Whole electrons as constraints: aluminium trichloride (AlCl₃) as the Al–Cl1 bond stretches, (10e, 9o)

The model geometry is planar D3h, with these bond lengths in Å: each Al–Cl 2.08. From there Al–Cl1 is set to r = 2.08, 4.2, 5.2 and 6.7 Å, the pieces moving rigidly. At each point H is the Coulomb Hamiltonian of 10 electrons in the 9 active orbitals of a ¹A₁ CASSCF/def2-SVP solution, with 27 inner orbitals (13 a₁, 1 a₂, 4 b₁, 9 b₂) kept full. This finite model is defined by its integrals in double precision, and its lower bounds say nothing about the continuum.

The active orbitals are rotated to diagonalize their Löwdin population on one side of the bond, A (Cl1), assigned to A if that exceeds ½, and made natural within each side. At 6.7 Å, A has orbital 1 of these (C2v labels), where outer means beyond the valence shells:
1 (a₁): Cl1 3p
2 (a₂): nonbonding π; Cl2/Cl3 3p 99%
3 (b₁): π(Al–Cl2, Al–Cl3); Cl2/Cl3 3p 89%, Al 3p 10%
4 (a₁): σ(Al–Cl2, Al–Cl3); Cl2/Cl3 3p 74%, Al 3s 13%
5 (b₂): σ(Al–Cl2, Al–Cl3); Cl2/Cl3 3p 85%, Cl2/Cl3 3s 8%
6 (a₁): on Al; Al 3s 51%, Al 3p 38%
7 (a₁): outer
8 (b₂): outer Cl2/Cl3 d
9 (b₁): partly outer

E(r) is H's lowest singlet eigenvalue, in millihartree (mEh) from −1620.178 hartree, and the stretching energy is E(6.7 Å) − E(2.08 Å). Do the density-matrix lower bounds share out fractions of an electron, and what does it buy to forbid that?

Energy bounds are rounded outwards (lower ones down, upper ones up). The gaps and percentages that follow come from the printed numbers.

⟨H⟩ is linear in the one- and two-electron density matrices (the moments), so its minimum under conditions that every state obeys is a lower bound, here certified in interval arithmetic. The minimizing moments are called the optimum. With annihilators a, occupations n = a†a and their total N, ⟨B†B⟩ ≥ 0 for any linear combination B of monomials aa (D), a†a† (Q) or a†a (G). For aaa (T1) or a†aa (T2), the three-electron terms cancel in ⟨B†B + BB†⟩ ≥ 0. The moments are spin-invariant, and obey the sum rules ⟨X(N − 10)⟩ = ⟨XS_z⟩ = 0 for X = 1 or a†a.

A count K, meaning a sum of occupations with integer coefficients, has integer eigenvalues, so ⟨(K − j)(K − j − 1)⟩ ≥ 0 for every whole j. This cut is linear in the moments. It says that if ⟨K⟩ has the fractional part f, then K's variance is at least f(1 − f), where G only asks for 0.

Full CI gives a numerically exact trial state Ψ, and a stretching energy of 160.544 mEh. Each lower bound below is followed by its gap to the trial energy, as a share of that. N_A counts the active electrons on A, and is listed by its mean and variance (rounded and uncertified).
r | E ≤ | N_A in Ψ | E ≥ by DQG | its N_A | E ≥ by DQG+T1+T2 | its N_A
2.08 Å | −0.499 | 1.995, 0.011 | −4.14 (2.3%) | 1.996, 0.012 | −0.527 (0.017%) | 1.995, 0.011
4.2 Å | 155.068 | 1.027, 0.038 | 147.76 (4.6%) | 1.030, 0.041 | 154.993 (0.047%) | 1.027, 0.038
5.2 Å | 159.731 | 1.001, 0.002 | 152.56 (4.5%) | 1.003, 0.004 | 159.663 (0.042%) | 1.001, 0.002
6.7 Å | 160.045 | 1.000, 0.000 | 152.91 (4.4%) | 1.001, 0.001 | 159.977 (0.042%) | 1.000, 0.000
At 6.7 Å neither optimum clearly breaks the cut for N_A, but other counts can still be too sharp. (A's number of orbitals is 1 at 6.7 Å but 2 at 2.08 Å, which shifts N_A between rows by itself.)

At 6.7 Å, Ψ has the leading weights |122221000⟩ 0.980, |122111110⟩ 0.0036, |112211101⟩ 0.0018, |121121101⟩ 0.0018 (digits are occupations), and the mean occupations 1.00, 1.99, 1.99, 1.99, 1.99, 1.00, 0.01, 0.01, 0.01. The DQG optimum has 1.00, 1.99, 1.99, 1.98, 1.98, 1.01, 0.02, 0.01, 0.01. A search over coefficients 0 and ±1 now adds, at first one at a time, cuts that are violated by over 0.001 (n with no arrow counts both spins). Each line describes the optimum under the cuts above it, only the first few are shown, and a sum marked ≈ was taken before rounding. From DQG, each line's cut is the best of up to six tried.

From DQG, where E ≥ 152.91:
K = n₁ + n₃↑ + n₉↑ − n₇↑ − n₈↑ has the mean 1.9863 and the variance 0.0079, below 0.9863×0.0137 = 0.0135 (in Ψ, 1.9883 and 0.0178). Imposing ⟨(K − 1)(K − 2)⟩ ≥ 0 gives E ≥ 152.95, with 0.6% of the gap closed.
K = n₁↑ + n₂↑ + n₃↑ + n₉↑ − n₂↓ − n₃↓ − n₉↓ has the mean 0.5006 and the variance 0.2449, below 0.5006×0.4994 = 0.2500 (in Ψ, 0.5000 and 0.2515). Imposing ⟨K(K − 1)⟩ ≥ 0 gives E ≥ 152.97, with 0.8% of the gap closed so far.
K = n₁ − n₉↑ has the mean 0.9951 and the variance 0.0030, below 0.9951×0.0049 = 0.0049 (in Ψ, 0.9946 and 0.0054). Imposing ⟨K(K − 1)⟩ ≥ 0 gives E ≥ 153.00, with 1.3% of the gap closed so far.

At 4.2 Å, the orbitals are 1 [Cl1 3p, a₁], 2 [nonbonding π, a₂], 3 [π(Al–Cl2, Al–Cl3), b₁], 4 [σ(Al–Cl2, Al–Cl3), a₁], 5 [σ(Al–Cl2, Al–Cl3), b₂], 6 [on Al, a₁], 7 [outer, a₁], 8 [outer Cl2/Cl3 d, b₂] and 9 [partly outer, b₁], with the first on A. Ψ has the leading weights |122221000⟩ 0.942, |222220000⟩ 0.032, |022222000⟩ 0.0057, |122111110⟩ 0.0036, and the mean occupations 1.03, 1.99, 1.99, 1.99, 1.99, 0.97, 0.01, 0.01, 0.01. The DQG optimum has 1.03, 1.99, 1.99, 1.98, 1.98, 0.98, 0.02, 0.01, 0.01.

From DQG, where E ≥ 147.76:
K = n₁ + n₆ has the mean 2.0124 and the variance 0.0104, below 0.0124×0.9876 = 0.0122 (in Ψ, 2.0008 and 0.0019). Imposing ⟨(K − 2)(K − 3)⟩ ≥ 0 gains next to nothing.
K = n₃ + n₉ − n₇↓ − n₈↓ has the mean 1.9853 and the variance 0.0110, below 0.9853×0.0147 = 0.0145 (in Ψ, 1.9901 and 0.0258). Imposing ⟨(K − 1)(K − 2)⟩ ≥ 0 gains next to nothing.

The lower bounds after up to 14 such cuts each (at most 12 a round), with the share of each gap that the cut for N_A alone closes, and that all of them close (– if the search found none violated by over 0.001 at the start, or there was no gap):
r | DQG and cuts | N_A alone | all cuts | DQG+T1+T2 and cuts | N_A alone | all cuts
2.08 Å | −4.14 (2.3%) | – | 0% | −0.527 (0.017%) | – | –
4.2 Å | 147.78 (4.5%) | – | 0.3% | 154.993 (0.047%) | – | –
5.2 Å | 152.60 (4.4%) | – | 0.6% | 159.663 (0.042%) | – | –
6.7 Å | 153.04 (4.4%) | – | 1.8% | 159.977 (0.042%) | – | –

At 6.7 Å, DQG with cuts (11 s, the whole search included) is still looser than DQG+T1+T2 without (5.3 s). In this orbital space the stretching energy is at least 152.91 − (−0.499) = 153.409 mEh by DQG, and at least 159.977 − (−0.499) = 160.476 by DQG+T1+T2.